Barta's bound for the Heisenberg model on a 10-site fragment of the honeycomb lattice

For 10 spins 1/2, H = Σ Sᵢ·Sⱼ over 10 bonds: 1–3, 2–3, 2–5, 3–6, 4–5, 4–7, 5–8, 7–9, 8–10, 9–10. Bound the lowest energy E with total Sᶻ = 1, and the step from E to the lowest energy with Sᶻ = 2.

Bounds are rounded outwards (lower ones down, upper ones up) unless marked “about”. Errors and the step's range come from the printed bounds.

Rotating the sublattice {3,5,7,10} by π about z (Marshall) makes every exchange element −1/2, so E ≥ min Hψ/ψ for any ψ > 0 on the 210 configurations with 4 spins down. By Lieb–Mattis the ground state has spin (6 − 4)/2 = 1, so E is its energy. If a counts antiparallel bonds, ψ = 1 has Hψ/ψ = 2.5 − a. As a is at most 10 and averages 10×2×4×6/(10×9) = 16/3, −7.5 ≤ E ≤ −2.833.

Take ψ = tᵃ with t = 1.38. Exchanging an antiparallel bond's spins adds −½t^(the change in a) to the diagonal energy. The worst configuration at each a:
a | configurations | down spins of the worst | Hψ/ψ
10 | 1 | {3,5,7,10} | −2.5 − ½(6t⁻² + 4t⁻³) ≥ −4.837
9 | 1 | {3,4,8,9} | −2 − ½(3t⁻¹ + 6t⁻²) ≥ −4.663
8 | 9 | {3,5,7,8} | −1.5 − ½(t² + 1 + 2t⁻¹ + 3t⁻² + t⁻³) ≥ −4.655
7 | 36 | {2,3,7,10} | −1 − ½(t³ + 4 + 2t⁻²) ≥ −4.840
6 | 53 | {1,5,7,8} | −0.5 − ½(2t² + t + 1 + t⁻¹ + t⁻²) ≥ −4.220
5 | 46 | {2,3,7,9} | −½(t³ + 2t² + 2) ≥ −4.219
4 | 41 | {1,4,5,8} | 0.5 − ½(t³ + 3t²) ≥ −3.671
3 | 20 | {2,4,5,7} | 1 − ½(2t³ + t²) ≥ −2.581
2 | 2 | {4,7,9,10} | 1.5 − ½(t³ + t²) ≥ −0.767
1 | 1 | {1,2,3,6} | 2 − ½(t³) ≥ 0.685
So E ≥ −4.840. Raising t worsens the row a = 7, and lowering it a = 10. Numerically, those values of a hold 22% and 26% of the true state's weight.

For comparison, H is the sum of the stars of 2 and 3 bonds around {3,5,7,10}, with the minima −(2 + 2)/4 and −(3 + 2)/4, so E ≥ −2×1 − 2×1.25 = −4.5.

The eigenvector certifies −4.23353 ≤ E ≤ −4.23352. Barta's and Rayleigh's bounds, each optimized, with parameters counted after symmetry and errors relative to that upper end:
  tᵃ (1 parameter): −4.839 (14%) and −3.989 (5.8%)
  a factor per bond and site (12 parameters): −4.382 (3.5%) and −4.115 (2.8%)
  + pairs at distance 2 (20 parameters): −4.319 (2.0%) and −4.221 (0.30%)
  + all pairs (24 parameters): −4.299 (1.5%) and −4.2278 (0.14%)
Rayleigh's best t is about 1.713, and at its unrounded value Barta's bound is about −6.4.

With 3 spins down, such functions give [−3.465, −3.41651]. So by them alone the step lies between −3.465 + 4.2278 = 0.7628 and −3.41651 + 4.299 = 0.88249. That sector's eigenvector certifies [−3.41722, −3.41721], and the two eigenvectors narrow the difference to [0.8163, 0.81632].